Frustrating spins 1 on a 7-site fragment of the triangular lattice

All 7 sites have spin s = 1. H = Σ J Sᵢ·Sⱼ over 8 bonds:
J = 2 on 2–3
J = 1 on 1–2, 3–4, 4–6, 5–6, 6–7
J = x on 1–3, 5–7
As x rises from 0, bound the first point x* at which the ground state's total spin changes.

Bounds are rounded outwards (lower ones down, upper ones up), and the intercepts and slopes of the states' lines are rounded up. Percentages come from the printed bounds.

Write H = A + xB. For x ≤ 0, Lieb–Mattis applies to the sublattices {1,3,6} and {2,4,5,7}, of spins 3×1 = 3 and 4×1 = 4, so S = 1. Let E be the lowest energy with S = 1, and F that of the other 7 sectors. Certified diagonalization (<0.1 s) gives, at x = 0:
S | multiplets | energy ≥ | slope ⟨B⟩ ≤
0 | 36 | −8.783 | −0.035
1 | 91 | −9.748 | 1.961
2 | 105 | −9.446 | 1.784
3 | 84 | −8.517 | 1.587
4 | 49 | −5.718 | 1.588
The 3 sectors left out have energy ≥ −2.401.

Split B into solvable pieces:
  S₁·S₃ ≥ −1×(1 + 1) = −2
  S₅·S₇ ≥ −1×(1 + 1) = −2
So B ≥ −2 − 2 = −4. By Weyl, F ≥ −9.446 − 4x while E's state at x = 0 gives E ≤ −9.747 + 1.961x, so x* ≥ 0.301/5.961 ≥ 0.0504.

E and F are concave, so they lie above their chords and below their states' lines ⟨A⟩ + x⟨B⟩. The spin holds while one of E's lines is under F's chords, and has changed once one of F's lines is under E's chords. A coarse scan first finds the spin changed at x = 0.5, so start there.
x = 0.5: E ≥ −8.777 with line −9.735 + 1.919x, and F ≥ −8.808 (S = 0) with line −8.772 − 0.069x.
  −9.735 + 1.919x minus F's chord is −0.289 at 0 and 0.0325 at 0.5, so x* ≥ 0.5×0.289/0.3215 ≥ 0.449.
  −8.772 − 0.069x minus E's chord is 0.976 at 0 and −0.0295 at 0.5, so x* ≤ 0.5×0.976/1.0055 ≤ 0.486.
x = 0.47: E ≥ −8.834 with line −9.737 + 1.923x, and F ≥ −8.806 (S = 0) with line −8.774 − 0.066x.
  [0, 0.47] is safe: at worst, at 0.47, −8.833 < −8.806.
  −9.737 + 1.923x minus F's chord is −0.02719 at 0.47 and 0.0325 at 0.5, so x* ≥ 0.47 + 0.03×0.02719/0.05969 ≥ 0.4836.
  −8.774 − 0.066x minus E's chord is 0.02898 at 0.47 and −0.03 at 0.5, so x* ≤ 0.47 + 0.03×0.02898/0.05898 ≤ 0.4848.

So 0.4836 ≤ x* ≤ 0.4848. The width is 0.25% of the lower end, and Weyl's bound reached 10% of that end. To first order in x, S = 0 would cross at (−8.783 + 9.748)/(1.961 + 0.035) ≈ 0.483. Classical spins start to cant near 0.500. Further diagonalization finds a ground state with S = 0 at x = 0.486 and 0.5; S = 1 at x = 1; S = 0 at x = 1.5; S = 1 at x = 2, 3, 5 and 10.